Three lower bounds compared for a well between two plateaus

(a) A particle on the line has H = −d²/dx² + V with V = 8 tanh⁴x − 4 tanh³x (ħ²/2m = 1). E₀ is its lowest energy. Bound E₀ by a solvable potential, by a factorization and by Temple's inequality.
(b) As in (a), with V = 36 tanh⁴x − 4 tanh³x.

Bounds are rounded outwards (lower ones down, upper ones up), and energy variances are rounded up. Gaps, percentages and ratios of misses come from the rounded numbers as printed.

(a) Put t = tanh x ∈ (−1, 1), so that t′ = 1 − t² and V = 8t⁴ − 4t³, which tends to 12 on the left and 4 on the right.

The Rosen–Morse potential V₀ = 28t²/9 − 8t/9 has levels eₙ = 28/9 − (4/3 − n)² − (16/81)/(4/3 − n)² while 4/3 − n > 2/3, and a continuum from 20/9. Since
  V − V₀ + 9/20 = 8t⁴ − 4t³ − 28t²/9 + 8t/9 + 9/20 = (t − 5/8)²[8(t + 3/8)² + 1/72] + (1/8)(t − 1/8)² + 73/23040 ≥ 0
min–max gives E₀ ≥ 11/9 − 9/20 = 139/180.

For real W(x), integrating ‖ψ′ + Wψ‖² by parts gives H = A†A + U, with A = d/dx + W and U = V + W′ − W². As A†A ≥ 0, E₀ ≥ inf U, and a number lies under U if the difference can be written with no negative term. With W = kt³ + bt + a, U = −k²t⁶ + (−2bk − 3k + 8)t⁴ − (2ak + 4)t³ + (−b² − b + 3k)t² − 2abt + b − a², and inf U is largest near a = −0.267, b = 1.20 and k = 0.746. For W = 4t³/5 + 6t/5 − 3/10,
  W′ = −12t⁴/5 + 6t²/5 + 6/5 and W² = 16t⁶/25 + 48t⁴/25 − 12t³/25 + 36t²/25 − 18t/25 + 9/100
  U = −16t⁶/25 + 92t⁴/25 − 88t³/25 − 6t²/25 + 18t/25 + 111/100
  U − 39/40 = (t + 1/4)²[(t − 3/4)²[(1 − t)(16t/25 + 32/25) + 167/200] + (169/200)(t − 55/52)²] + (1/16)(t − 3/25)² + 53/80000 ≥ 0
so E₀ ≥ 39/40 = 0.975.

Let E₁ be the bottom of the rest of the spectrum. The Rosen–Morse potential V₀ = 176t²/25 − 44t/25 has levels eₙ = 176/25 − (11/5 − n)² − (484/625)/(11/5 − n)² while 11/5 − n > √22/5, and a continuum from 132/25. Since
  V − V₀ + 2 = 8t⁴ − 4t³ − 176t²/25 + 44t/25 + 2 = 8(t² − t/4 − 9/20)² + (1 − t)(17t/50 + 19/50) ≥ 0
min–max gives E₁ ≥ 1139/225 − 2 = 689/225 > 3. If E₁ ≥ ρ, then (H − E₀)(H − ρ) ≥ 0, so a state of mean energy η < ρ and variance σ² gives Temple's bounds η − σ²/(ρ − η) ≤ E₀ ≤ η.

For ψ = φ = e^(x/2) (sech x)^(5/3), (H − 17/12)ψ = (8t⁴ − 4t³ − 40t²/9 + 5t/3)φ. Averaging over the normalized φ², (n + 10/3)⟨tⁿ⁺¹⟩ = n⟨tⁿ⁻¹⟩ + ⟨tⁿ⟩, so ⟨t⟩ = 3/10, ⟨t²⟩ = 3/10, ⟨t³⟩ = 27/160, ⟨t⁴⟩ = 27/160, ⟨t⁵⟩ = 81/704, ⟨t⁶⟩ = 81/704, ⟨t⁷⟩ = 243/2816 and ⟨t⁸⟩ = 243/2816. Then
  (ψ, (H − 17/12)ψ) = ⟨8t⁴ − 4t³ − 40t²/9 + 5t/3⟩ = 27/20 − 27/40 − 4/3 + 1/2 = −19/120
  ‖(H − 17/12)ψ‖² = ⟨64t⁸ − 64t⁷ − 496t⁶/9 + 560t⁵/9 + 520t⁴/81 − 400t³/27 + 25t²/9⟩ = 243/44 − 243/44 − 279/44 + 315/44 + 13/12 − 5/2 + 5/6 = 31/132
so η = 17/12 − 19/120 = 151/120 and σ² = 31/132 − (19/120)² < 0.21. Thus E₀ ≥ 151/120 − 0.21/(3 − 151/120) = 5707/5016 > 1.137.

So 1.137 ≤ E₀ ≤ 1.259, a gap of 9.5% of the zero-point energy (1.28). Numerically (uncertified) E₀ ≈ 1.2296. On the same scale the lower bounds 0.772, 0.975 and 1.137 miss it by 36%, 20% and 7.2%, and the upper by 2.3%. Here Temple's inequality comes 0.2546/0.0926 ≈ 2.7 times closer than the factorization.

(b) Put t = tanh x ∈ (−1, 1), so that t′ = 1 − t² and V = 36t⁴ − 4t³, which tends to 40 on the left and 32 on the right.

The Rosen–Morse potential V₀ = 35t²/4 − 5t/8 has levels eₙ = 35/4 − (5/2 − n)² − (25/256)/(5/2 − n)² while 5/2 − n > √5/4, and a continuum from 65/8. Since
  V − V₀ + 3/5 = 36t⁴ − 4t³ − 35t²/4 + 5t/8 + 3/5 = 36(t² − t/18 − 1/8)² + (5/36)(t + 9/20)² + 3/320 ≥ 0
min–max gives E₀ ≥ 159/64 − 3/5 = 603/320.

With W = bt³ + at, U = −b²t⁶ + (−2ab − 3b + 36)t⁴ − 4t³ + (−a² − a + 3b)t² + a, and inf U is largest near a = 2.57 and b = 2.87. For W = 8t³/3 + 8t/3,
  W′ = −8t⁴ + 16t²/3 + 8/3 and W² = 64t⁶/9 + 128t⁴/9 + 64t²/9
  U = −64t⁶/9 + 124t⁴/9 − 4t³ − 16t²/9 + 8/3
  U − 29/12 = −64t⁶/9 + 124t⁴/9 − 4t³ − 16t²/9 + 1/4 = (t − 9/20)²[(t + 1/4)²[(1 − t)(64t/9 + 448/45) + 308/225] + (364t/1125 + 1469/4500)] + (1/2)(t − 1/4)² + (117t/25000 + 233/25000) ≥ 0
so E₀ ≥ 29/12 > 2.416.

The Rosen–Morse potential V₀ = 594t²/25 − 44t/25 has levels eₙ = 594/25 − (22/5 − n)² − (484/625)/(22/5 − n)² while 22/5 − n > √22/5, and a continuum from 22. Since
  V − V₀ + 13/3 = 36t⁴ − 4t³ − 594t²/25 + 44t/25 + 13/3 = 36(t² − t/18 − 1/3)² + (t + 1)(29t/225 + 67/225) + 8/225 ≥ 0
min–max gives E₁ ≥ 87661/7225 − 13/3 = 169058/21675 > 15/2.

For ψ = φ = sech⁴x, (H − 4)ψ = (36t⁴ − 4t³ − 20t²)φ. Averaging over the normalized φ², (n + 8)⟨tⁿ⁺¹⟩ = n⟨tⁿ⁻¹⟩, so ⟨t²⟩ = 1/9, ⟨t³⟩ = 0, ⟨t⁴⟩ = 1/33, ⟨t⁵⟩ = 0, ⟨t⁶⟩ = 5/429, ⟨t⁷⟩ = 0 and ⟨t⁸⟩ = 7/1287. Then
  (ψ, (H − 4)ψ) = ⟨36t⁴ − 4t³ − 20t²⟩ = 12/11 − 20/9 = −112/99
  ‖(H − 4)ψ‖² = ⟨1296t⁸ − 288t⁷ − 1424t⁶ + 160t⁵ + 400t⁴⟩ = 1008/143 − 7120/429 + 400/33 = 368/143
so η = 4 − 112/99 = 284/99 and σ² = 368/143 − (112/99)² < 1.3. Thus E₀ ≥ 284/99 − 1.3/(15/2 − 284/99) > 2.587.

So 2.587 ≤ E₀ ≤ 2.869, a gap of 10% of the zero-point energy (2.80). Numerically (uncertified) E₀ ≈ 2.8034. On the same scale the lower bounds 1.884, 2.416 and 2.587 miss it by 33%, 14% and 7.7%, and the upper by 2.3%. Here Temple's inequality comes 0.3874/0.2164 ≈ 1.8 times closer than the factorization.